Gap of a frustration-free condensate with 3 modes

N bosons with annihilators a, b, c have the Hamiltonian H/N, where H = B₁†B₁ + B₂†B₂ + B₃†B₃ + B₄†B₄ + B₅†B₅ + B₆†B₆ and
B₁ = a² − 2ac
B₂ = a² − 2bc
B₃ = ab − b²
B₄ = ab − 2bc
B₅ = ac − bc
B₆ = ac − 2c²
Bound the least nonzero level Δ as N → ∞.

All bounds are rounded outwards (lower ones down, upper ones up). The percentage width comes from the printed bounds.

H is a sum of positive terms hᵢⱼ, one for each pair of particles. On monomials in the creation operators it acts by differentiation, and is an integer matrix. Two particles: H = [[4,0,−2,0,−2,0], [0,2,0,−2,−2,0], [−4,0,6,0,−1,−4], [0,−1,0,2,0,0], [−4,−2,−1,0,9,0], [0,0,−2,0,0,8]] on a²,ab,ac,b²,bc,c². So a pair term has norm at most 10.723.

Upper bounds. A condensate φ on which every B vanishes has zero energy. Move one boson to an eigenvector of the weighted sum of ∇B∇Bᵀ/|φ|². That state is an eigenstate of H/N up to an error of order 1/√N, so each nonzero eigenvalue x is at least Δ. For example, by amplitudes a:b:c,
2:2:1 has [[30,−13,−34], [−13,9,8], [−34,8,52]]/9, x(9x² − 91x + 101) = 0, so Δ ≤ (91 − √4645)/18 ≤ 1.2693.

Lower bounds. H² sums products of pair terms that coincide (≥ 0), share one particle (T) or are disjoint (R ≥ 0). If T + tR ≥ κH for n particles and some fixed t, averaging over the n-subsets of N particles gives T + tR(n − 3)/(N − 3) ≥ κH(N − 2)/(n − 2). For large N the left side is at most H², so Δ ≥ κ/(n − 2). For n = 3, κ is the least generalized eigenvalue away from the zero mode. On the class of connected states on which H acts:
a³,a²b,a²c,ab²,abc,ac²,b³,b²c,bc²,c³: H = [[12,0,−4,0,−2,0,0,0,0,0], [0,8,0,−2,−4,0,0,−4,0,0], [−12,0,16,0,−1,−8,0,0,−4,0], [0,−2,0,6,0,0,−6,−4,0,0], [−12,−8,−2,0,17,0,0,−4,−8,0], [0,0,−8,0,0,20,0,0,−2,−12], [0,0,0,−2,0,0,6,0,0,0], [0,−4,0,−4,−2,0,0,20,0,0], [0,0,−4,0,−4,−2,0,0,26,0], [0,0,0,0,0,−4,0,0,0,24]], T = [[120,8,−72,0,−30,24,0,8,32,0], [24,64,4,−12,−52,0,12,−40,24,0], [−216,4,248,0,10,−188,0,4,−96,72], [0,−12,0,42,12,0,−48,−52,0,0], [−180,−104,20,24,230,24,0,−94,−236,0], [72,0,−188,0,12,338,0,0,−46,−360], [0,4,0,−16,0,0,30,4,0,0], [24,−40,4,−52,−47,0,12,246,8,0], [96,24,−96,0,−118,−46,0,8,468,12], [0,0,24,0,0,−120,0,0,4,408]], κ = 0.2022
So Δ ≥ 0.202.

Lower bounds on Δ as n grows. Knabe's version uses only the n-particle gap ε and the pair term's norm, and the other columns are κ/(n − 2):
n | largest matrix | gap ε of H ≥ | Knabe (ε − 10.723)/(n − 2) | t = 0 | t = 1 | t = 100 | seconds
3 | 10 | 2.331 | none | 0.202 | 0.202 | 0.202 | 0.02
4 | 15 | 3.63 | none | 0.618 | 0.721 | 1.228 | 0.02
5 | 21 | 4.913 | none | 0.799 | 0.905 | 1.249 | 0.03
7 | 36 | 7.464 | none | 0.966 | 1.05 | 1.2597 | 0.03
10 | 66 | 11.28 | 0.0696 | 1.07 | 1.13 | 1.2638 | 0.04
15 | 136 | 17.63 | 0.531 | 1.14 | 1.186 | 1.2661 | 0.1
25 | 351 | 30.32 | 0.852 | 1.195 | 1.222 | 1.2674 | 0.8

So 1.2674 ≤ Δ ≤ 1.2693, a width of 0.15% of the upper bound. A worst state (uncertified) at n = 25, t = 100 has mean composition 43:45:12%, against 44:44:11% (100% in all before rounding) for the best condensate above.